Two strictly correlated electrons in a double dot

In the continuous plane, the density ρ is a sum of normalized Gaussians ∝ exp(−a|r − R|²) with centres R on the z axis: weight 1.1 with a = 1 at z = 0 and weight 0.9 with a = 2 at z = 2.5. At distance d the two electrons repel with 1/d. V is the least mean repulsion of any plan, a joint distribution of their positions with density ρ.

Bounds on V are rounded outwards (lower ones down, upper ones up). Percentages come from the printed numbers.

Let s be the distance from the z axis. Each electron has ⟨z⟩ = 1.125, a variance of 1.934 in z, and ⟨s²⟩ = 0.3875. The mean d² is at most about 4(1.934 + 0.3875), which would need a fixed centre of mass. As 1/d is falling and convex in d², V ≥ 0.3281, which misses by 7.7% of V (in percentages, the best upper bound below stands for V). Independent electrons would repel by 0.954 (uncertified).

Putting them on opposite sides of the axis keeps ρ and maximizes d² = (z − z′)² + (s + s′)², which leaves a transport problem in the half-plane of (z, s). On a mesh, a plan that pairs cells gives an upper bound. A bilinear Kantorovich potential with u(r) + u(r′) ≤ 1/d everywhere gives V ≥ ∫ρu. Both allow for the curvature of 1/d, at most 2/d³, inside the cells, and for the density beyond the mesh.
cells | V ≥ | V ≤ | gap/V | time
18×6 | 0.3314 | 0.3593 | 7.9% | 0.2 s
30×10 | 0.3504 | 0.3567 | 1.8% | 0.5 s
48×16 | 0.35390 | 0.35579 | 0.53% | 3 s
72×24 | 0.35475 | 0.35549 | 0.21% | 26 s
108×36 | 0.35504 | 0.35537 | 0.093% | 310 s

Moving the dots, with their shapes fixed (72×24 cells):
centres | V ≥ | V ≤
0, 0.625 | 0.6148 | 0.6173
0, 1.25 | 0.5242 | 0.5259
0, 3.75 | 0.2598 | 0.2603

The rest is uncertified, from the finest mesh. For an electron at a given z, the table has the density per unit length, the mean number to its left, its partner's mean position and distance, u on and off the axis, and half the Hartree potential on the axis, which an independent partner would give. Only the potentials' slopes are comparable.
z | per length | number to the left | partner's z | distance | u, s = 0 | u, s = 0.5 | ½v_H
−1 | 0.23 | 0.09 | 1.8 | 3.0 | 0.097 | 0.090 | 0.76
−0.5 | 0.48 | 0.26 | 2.2 | 2.9 | 0.154 | 0.146 | 1.02
0 | 0.62 | 0.55 | 2.5 | 2.8 | 0.215 | 0.204 | 1.16
0.5 | 0.48 | 0.84 | 2.7 | 2.7 | 0.280 | 0.265 | 1.10
1 | 0.24 | 1.01 | 0.5 | 2.8 | 0.342 | 0.313 | 0.95
1.5 | 0.16 | 1.10 | −0.7 | 2.8 | 0.291 | 0.271 | 0.95
2 | 0.45 | 1.24 | −0.6 | 2.9 | 0.236 | 0.221 | 1.19
2.5 | 0.72 | 1.55 | −0.1 | 2.8 | 0.179 | 0.166 | 1.36
3 | 0.44 | 1.86 | 0.4 | 2.8 | 0.117 | 0.106 | 1.08

The plan has a correlation coefficient of −0.69 along the axis and −0.82 across it. Its mean d² is 7.9655, against the limit of 9.29, and d has mean 2.8197 and spread 0.12. With 1.06 electrons below z = 1.25, both lie on one side of it with probability 0.06; the least possible is 0.06, and independence gives 0.50.